A wire network of six cells at flux 1/3 per square

· · · 1 1 ·
· · 2 1 1 ·
· 3 4 4 4 4
3 3 5 · · ·
· · 6 · · ·

Equal digits mark the unit squares of one cell, and thin wires follow the cells' outlines. With f = 1/3 flux quanta per square, bound the lowest eigenvalue λ of (−i d/ds − a)², where a is the vector potential along a wire and junctions are Kirchhoff. In a superconductor, λ sets the Little–Parks shift of Tc.

Bounds are rounded outwards (lower ones down, upper ones up). Percentages come from the printed bounds.

From the picture's lower left corner, the junctions are at A(3, 4), B(2, 3), C(3, 3), D(5, 3), E(2, 2), F(3, 2), G(2, 1), H(3, 1). A ring of length P whose flux is δ from an integer costs at least (2πδ/P)². Share out each wire's kinetic energy among rings:

cells enclosed | wires | P | flux | level | share | share×level ≥
1 | AC AD CD | 8 | 4/3 | π²/144 | 3/10 | 0.0205
2 | AB AC BC | 4 | 1/3 | π²/36 | 1/10 | 0.0274
4 | BC BE CD DF EF | 10 | 4/3 | π²/225 | 3/10 | 0.0131
5 | EF EG FH GH | 4 | 1/3 | π²/36 | 1/10 | 0.0274
6 | GH GH′ | 4 | 1/3 | π²/36 | 1/10 | 0.0274
1, 4 | AC AD BC BE DF EF | 14 | 8/3 | π²/441 | 1/5 | 0.0044
3, 5 | BE BG EF FH GH | 10 | 4/3 | π²/225 | 2/5 | 0.0175
3, 4, 5 | BC BG CD DF FH GH | 16 | 8/3 | π²/576 | 2/5 | 0.0068
1, 2, 3, 4, 5, 6 | AB AD BG DF FH GH′ | 22 | 14/3 | π²/1089 | 1/10 | 0.0009

No wire's shares may exceed 1 in all, and each wire collects share×level from every ring through it. The phase θ is for later.

wire | cells beside it | ℓ | θ = 2πf∫x dy | share used | cost per probability
AB | 2 | 2 | −4π/3 | 1/5 | 0.0274 + 0.0009 = 0.0283
AC | 1, 2 | 1 | −2π | 3/5 | 0.0205 + 0.0274 + 0.0044 = 0.0523
AD | 1 | 5 | −14π/3 | 3/5 | 0.0205 + 0.0044 + 0.0009 = 0.0258
BC | 2, 4 | 1 | 0 | 1 | 0.0274 + 0.0131 + 0.0044 + 0.0068 = 0.0517
BE | 3, 4 | 1 | −4π/3 | 9/10 | 0.0131 + 0.0044 + 0.0175 = 0.0350
BG | 3 | 6 | −2π/3 | 9/10 | 0.0175 + 0.0068 + 0.0009 = 0.0252
CD | 1, 4 | 2 | 0 | 1 | 0.0205 + 0.0131 + 0.0068 = 0.0404
DF | 4 | 5 | −4π | 1 | 0.0131 + 0.0044 + 0.0068 + 0.0009 = 0.0252
EF | 4, 5 | 1 | 0 | 1 | 0.0131 + 0.0274 + 0.0044 + 0.0175 = 0.0624
EG | 3, 5 | 1 | −4π/3 | 1/10 | 0.0274
FH | 5 | 1 | −2π | 1 | 0.0274 + 0.0175 + 0.0068 + 0.0009 = 0.0526
GH | 5, 6 | 1 | 0 | 1 | 0.0274 + 0.0274 + 0.0175 + 0.0068 = 0.0791
GH′ | 6 | 3 | 2π/3 | 1/5 | 0.0274 + 0.0009 = 0.0283

The cheapest wire bounds the whole, so λ ≥ 0.0252, set by BG and DF. From above, London's trial state has constant modulus. If its phase winds (1, 0, 1, 2, 0, 0) times around the cells, its loop currents 2πj obey Kirchhoff's equations, with lengths as resistances and winding − flux as the source:

8j₁ − j₂ − 2j₄ = 1 − 4/3
−j₁ + 4j₂ − j₄ = −1/3
8j₃ − j₄ − j₅ = 1 − 1
−2j₁ − j₂ − j₃ + 10j₄ − j₅ = 2 − 4/3
−j₃ − j₄ + 4j₅ − j₆ = −1/3
−j₅ + 4j₆ = −1/3

Thus j ≈ (−0.0425, −0.0843, −0.0080, 0.0386, −0.1030, −0.1091), and Σj×(right side) ≈ 0.1387. Times 4π², over the total length 30, this gives λ ≤ 0.1826. The windings (2, 0, 1, 1, 0, 0) give the next-lowest value, 0.2156.

Solving on each wire gives an exact count. The levels below k² number Σ⌊kℓ/π⌋ plus the negative pivots of the Hermitian matrix with diagonal Σ cot kℓ and off-diagonals −Σexp(iθ)/sin kℓ.

Here every kℓ is below π, so only the pivots count.

k | pivots, A to H | count
0.3374 | 3.98, 5.82, 3.47, 0.315, 6.21, 1.58, 2.34, 0.0020 | 0
0.3375 | 3.98, 5.82, 3.47, 0.313, 6.21, 1.56, 2.33, −0.052 | 1

The count gives 0.113838 ≤ λ ≤ 0.113907. The rings reach 22% of that upper bound, and London's exceeds it by 60%.

The three methods at this and other fields:

flux f | rings' bound, best shares | λ | London's bound | windings
1/20 | 0.0160 | 0.0292 to 0.0293 | 0.0309 | (0, 0, 0, 0, 0, 0)
1/10 | 0.0382 | 0.0703 to 0.0704 | 0.0819 | (0, 0, 0, 1, 0, 0)
1/5 | 0.0246 | 0.0590 to 0.0591 | 0.0761 | (1, 0, 1, 1, 0, 0)
3/10 | 0.0423 | 0.0934 to 0.0935 | 0.153 | (1, 0, 1, 1, 0, 0)
1/3 | 0.0259 | 0.113838 to 0.113907 | 0.183 | (1, 0, 1, 2, 0, 0)
2/5 | 0.0372 | 0.113 to 0.114 | 0.233 | (2, 0, 1, 2, 0, 1)
1/2 | 0.0536 | 0.0851 to 0.0852 | 0.247 | (2, 0, 1, 2, 1, 0)